Certified bond orders and charges of aniline in the Hubbard model

The molecule is C₆H₇N, with the SMILES Nc1ccccc1. Its seven heavy atoms, numbered in that order, have one π orbital each, and the seven bonds are 1–2–…–7 and 2–7. The Hamiltonian is H = −t Σ hᵢⱼ + Σ εᵢnᵢ + U Σ nᵢ↑nᵢ↓, where hᵢⱼ = Σσ (c†ᵢσ cⱼσ + h.c.) hops along a bond. Here t = 1 and U = 4, so energies are in units of t. The site energy εᵢ is −3.5 on nitrogen 1, and 0 elsewhere.

Consider the lowest state of this finite lattice model with eight π electrons and total spin S = Sᶻ = 0, or the equal mixture if there are several. We bound its expectation values of 11 local operators X, such as h₃₄, n₁, n₄↑n₄↓ and S₃·S₄. A bond's order is ⟨hᵢⱼ⟩/2.

Bounds are rounded outwards (lower ones down, upper ones up, after a tiny safety margin that can shift even round values). Ratios and percentages come from the printed numbers.

The Hückel levels are −3.809, −1.921, −1, −0.877, 1, 1.073 and 2.033, so eight free electrons close a shell below a gap of 1.877. Atom by atom, the frontier orbitals are (0.21, −0.54, −0.34, 0.24, 0.56, 0.24, −0.34) at −0.877 and (0, 0, 0.50, −0.50, 0, 0.50, −0.50) at 1. A Lanczos vector of spin 0 over 1225 determinants shows that the lowest singlet has ⟨H⟩ ≤ −6.9524, against −6.1081 for the best determinant found, a correlation energy of 0.8443. So that singlet's ⟨X⟩ lies between the least and greatest values over all moments that obey its ceiling on ⟨H⟩, make ⟨A†B⟩ a positive semidefinite matrix, and have ⟨A†Z⟩ = 0 for Z = Σnᵢ − 8 and the total Sᶻ and S⁺. They are also invariant under spin rotations and the symmetry (3↔7, 4↔6). A and B run over 1, cᵢσ, nᵢ, nᵢ↑nᵢ↓, cᵢ↑cᵢ↓ and the spins Sᵢ and the families below, together with adjoints, spin-rotated images and i ↔ j.

level | added | moments | ⟨H⟩ ≥ | room under the ceiling | room/correlation energy | seconds for all X
1 | nᵢ↓cᵢ↑ on the 7 atoms | 136 | −7.4467 | 0.4943 | 59% | 2.2
2 | Sᶻᵢcⱼ↑ + S⁻ᵢcⱼ↓ on the 7 bonds; Sᶻᵢcₖ↑ + S⁻ᵢcₖ↓ on the 8 pairs i, k two bonds apart | 448 | −7.0864 | 0.1340 | 16% | 10
3 | c†c and cc on all 21 pairs (the D, Q and G conditions); c†ⱼ↓cᵢ↑cᵢ↓ on the 7 bonds; nᵢcⱼ↑ on the 7 bonds | 1130 | −7.0138 | 0.0614 | 7.3% | 79
4 | stationarity conditions, ⟨[H, A†B]⟩ = 0, true of any eigenstate, for A and B of the form cᵢ↑ or nᵢ↓cᵢ↑ | 1130 | −7.0123 | 0.0599 | 7.1% | 77

Each end of each interval on ⟨X⟩ has its own verified certificate.

X | free electrons | level 1 | level 2 | level 3 | level 4 | symmetry-averaged trial state
h₁₂ | 0.433 | [−0.16, 1.26] | [0.18, 0.91] | [0.302, 0.791] | [0.494, 0.611] | 0.550
h₂₃ | 1.299 | [0.42, 1.36] | [0.77, 1.23] | [0.858, 1.171] | [0.957, 1.093] | 1.034
h₃₄ | 1.339 | [0.42, 1.58] | [0.78, 1.34] | [0.862, 1.247] | [0.955, 1.159] | 1.066
h₄₅ | 1.330 | [0.47, 1.39] | [0.78, 1.26] | [0.873, 1.199] | [0.975, 1.121] | 1.056
h₃₄ − h₁₂ | 0.906 | [−0.43, 1.39] | [0.07, 0.97] | [0.208, 0.814] | [0.408, 0.616] | 0.516
n₁ | 1.955 | [1.54, 2.01] | [1.76, 2.00] | [1.824, 1.977] | [1.886, 1.930] | 1.919
n₄ | 0.998 | [0.80, 1.23] | [0.89, 1.13] | [0.933, 1.084] | [0.992, 1.028] | 1.008
n₁↑n₁↓ | 0.956 | [0.55, 1.01] | [0.77, 1.00] | [0.825, 0.977] | [0.887, 0.931] | 0.920
n₄↑n₄↓ | 0.249 | [0.01, 0.28] | [0.051, 0.197] | [0.068, 0.168] | [0.099, 0.134] | 0.117
S₁·S₂ | −0.018 | [−0.44, 0.44] | [−0.121, 0.011] | [−0.076, −0.001] | [−0.048, −0.014] | −0.025
S₃·S₄ | −0.168 | [−0.69, 0.69] | [−0.45, −0.18] | [−0.412, −0.246] | [−0.388, −0.263] | −0.327

Level 2 proves that bond 3–4 has a higher order than 1–2, that the interaction lowers ⟨n₄↑n₄↓⟩ and that the interaction lowers ⟨S₃·S₄⟩. Subtracting level 4's intervals of h₃₄ and h₁₂ would give [0.344, 0.665], 1.54 times as wide as bounding the difference itself. Stationarity narrows the intervals by 25% for S₃·S₄ up to 76% for n₄.

A worse trial state raises the ceiling. At level 3 the interval for h₁₂ then grows like this:

ceiling raised by | room | interval | width/√room
0 | 0.0614 | [0.302, 0.791] | 2.0
0.06 | 0.1214 | [0.197, 0.884] | 2.0
0.2 | 0.2614 | [0.025, 1.031] | 2.0
0.9 | 0.9614 | [−0.478, 1.436] | 2.0

From the first row to the third, the width goes as the room to the power 0.50, near the ½ expected if the least energy at fixed ⟨X⟩ is quadratic in ⟨X⟩.